Local energies of the spin-(½, 1) Heisenberg chain with single-ion anisotropy and rhombic anisotropy

Each cell n ∈ ℤ has spins aₙ and bₙ of lengths ½ and 1 (ħ = 1), and

H = Σₙ [aₙ·bₙ + bₙ·aₙ₊₁ + 0.25 (bᶻₙ)² − 0.25 [(bˣₙ)² − (bʸₙ)²]].

Bound the ground-state energy per cell, e, by Barta's inequality with Jastrow functions.

Bounds are rounded outwards (lower ones down, upper ones and ⟨H⟩ up), but values after ≈ are rounded to the nearest. Gaps come from the printed bounds.

Turning every aₙ by π about z leaves no positive off-diagonal element. The ground state is then nonnegative, so for any ψ > 0, e is an average of the local energy Hψ/ψ per cell over configurations, and at least its minimum. For spins of length s and z component m, put ψ = φ Π √binomial(2s, s + m). A step from m to m ± 1 then contributes s ∓ m in place of a square root. A pattern lists the sites in the order a₁, b₁, a₂, … and repeats. In patterns, +, 0 and − are m = 1, 0 and −1.

For φ = 1 the local energy is 1 on ↑+, −1 on ↑0, −3 on ↑−, 0 on ↑+↑0 and −2 on ↑0↑−, and a search of all patterns finds nothing lower than −3.

For φ = Πₙ u^((bᶻₙ)²), lowering aᶻₙ and raising bᶻₙ multiplies φ by u^(2bᶻₙ + 1); lowering bᶻₙ and raising aᶻₙ₊₁, by u^(−2bᶻₙ + 1); lowering bᶻₙ twice, by 1 (with the values before the move).

pattern | local energy | at u = 2
↑+ | 1 | 1.0000
↑0 | −u | −2.0000
↑− | −1 − 2u⁻¹ | −2.0000
↑+↑0 | 0.5 − 0.5u | −0.5000
↑0↑− | −0.5 − u⁻¹ − 0.5u | −2.0000

Each piece of the local energy depends on at most two consecutive spins, so a configuration is a path through overlapping words, and the lowest is a cycle. The table shows a few, including the lowest from a search of them all, the pattern ↑0, so e ≥ −2.

For φ = Πₙ u^(2 (aᶻₙbᶻₙ + bᶻₙaᶻₙ₊₁)), lowering aᶻₙ and raising bᶻₙ multiplies φ by u^(−2bᶻₙ₋₁ − 2bᶻₙ + 2aᶻₙ₊₁ − 1); lowering bᶻₙ and raising aᶻₙ₊₁, by u^(−2aᶻₙ + 2bᶻₙ + 2bᶻₙ₊₁ − 1); lowering bᶻₙ twice, by u^(−4aᶻₙ − 4aᶻₙ₊₁).

pattern | local energy | at u = 11/14
↑+ | 1.25 − 0.25u⁻⁴ | 0.5940
↑0 | −1 | −1.0000
↑− | −0.75 − 2.25u⁴ | −1.6075
↑+↑0 | 0.625 − 0.125u⁻⁴ − 0.5u⁻² | −0.5129
↑+↓0 | −0.75 − 0.25u⁻⁴ | −1.4060
↑+↓− | −u⁻² | −1.6198

With words of four spins, the search finds no cycle below the pattern ↑+↓−, so e ≥ −196/121 ≈ −1.6198.

For φ = Πₙ u^(2 (aᶻₙbᶻₙ + bᶻₙaᶻₙ₊₁)) v^(2 aᶻₙaᶻₙ₊₁) w^((bᶻₙ)²) t^(bᶻₙbᶻₙ₊₁), lowering aᶻₙ and raising bᶻₙ multiplies φ by u^(−2bᶻₙ₋₁ − 2bᶻₙ + 2aᶻₙ₊₁ − 1) v^(−2aᶻₙ₋₁ − 2aᶻₙ₊₁) w^(2bᶻₙ + 1) t^(bᶻₙ₋₁ + bᶻₙ₊₁); lowering bᶻₙ and raising aᶻₙ₊₁, by u^(−2aᶻₙ + 2bᶻₙ + 2bᶻₙ₊₁ − 1) v^(2aᶻₙ + 2aᶻₙ₊₂) w^(−2bᶻₙ + 1) t^(−bᶻₙ₋₁ − bᶻₙ₊₁); lowering bᶻₙ twice, by u^(−4aᶻₙ − 4aᶻₙ₊₁) t^(−2bᶻₙ₋₁ − 2bᶻₙ₊₁).

pattern | local energy | at u = 19/25, v = 8/9, w = 21/19, t = 23/22
↑+ | 1.25 − 0.25u⁻⁴t⁻⁴ | 0.6227
↑0 | −v⁻²w | −1.3988
↑− | −0.75 − 2u⁴v⁻²w⁻¹t⁻² − 0.25u⁴t⁻⁴ | −1.5189
↑+↑0 | 0.625 − 0.125u⁻⁴ − 0.5u⁻²v⁻²wt² | −1.0732
↑+↑− | 0.25 − 0.125(u⁻⁴t⁴ + u⁴t⁴) − v⁻²w⁻¹t² | −1.4990
↑0↓0 | −u⁻²v²w | −1.5119
↑+↓−↓+↑− | 0.25 − 0.0625(u⁻⁴t⁴ + u⁴t⁴) − 0.5(u⁻²w⁻¹t² + w⁻¹t²) − 0.125t⁴ | −1.4985
↑0↓−↓0↑− | 0.125 − 0.0625(u⁻⁴ + u⁴) − 0.25(u⁻⁴wt² + wt⁻²) − 0.5u²w⁻¹ | −1.5025

With words of six spins, the search finds no cycle below the pattern ↑−, so e ≥ −1.5189.

A matrix-product state of bond dimension 32 gives e ≤ −1.3818. Each row below optimizes one factor for every product of z components of its type and of even degree. Distances count places in the order above. The factors printed above were simplified, so a row of the same type can do better. A gap is the distance to −1.3818 as a fraction of that bound's depth below the infinite-temperature energy of 1/6.

products | factors | e ≥ | gap | some lowest patterns | ⟨H⟩ in ψ | time
one site | 1 | −2 | 40% | ↑0, ↓+ | −0.79999 | 0.01 s
pairs, distance ≤ 1 | 3 | −1.614 | 15% | ↓+, ↑+↓−, ↑0↓0 | −1.315 | 0.01 s
pairs, distance ≤ 2 | 5 | −1.513 | 8.5% | ↓+, ↑+↑−, ↑0↓0 | −1.320 | 0.02 s
pairs, distance ≤ 3 | 7 | −1.500 | 7.6% | ↑−, ↓+, ↑0↓+↓0 | −1.346 | 0.03 s
pairs, distance ≤ 4 | 9 | −1.488 | 6.9% | ↑−, ↓+, ↑+↓− | −1.355 | 0.2 s
degree ≤ 4, distance ≤ 2 | 9 | −1.454 | 4.7% | ↑−, ↓+, ↑+↓− | −1.362 | 0.05 s
degree ≤ 4, distance ≤ 3 | 19 | −1.426 | 2.9% | ↑−, ↓+, ↑0↑− | −1.368 | 0.3 s

So local energies and that state give −1.426 ≤ e ≤ −1.3818. The lower bound comes from the optimized factors of the row “degree ≤ 4, distance ≤ 3”, by a separate certificate that is not printed. For comparison, locally translation-invariant density matrices on six spins give e ≥ −1.3856 (0.3 s), a gap of 0.0038, which is 12 times narrower than the 0.0442 of local energies. Altogether, with those density matrices, −1.3856 ≤ e ≤ −1.3818.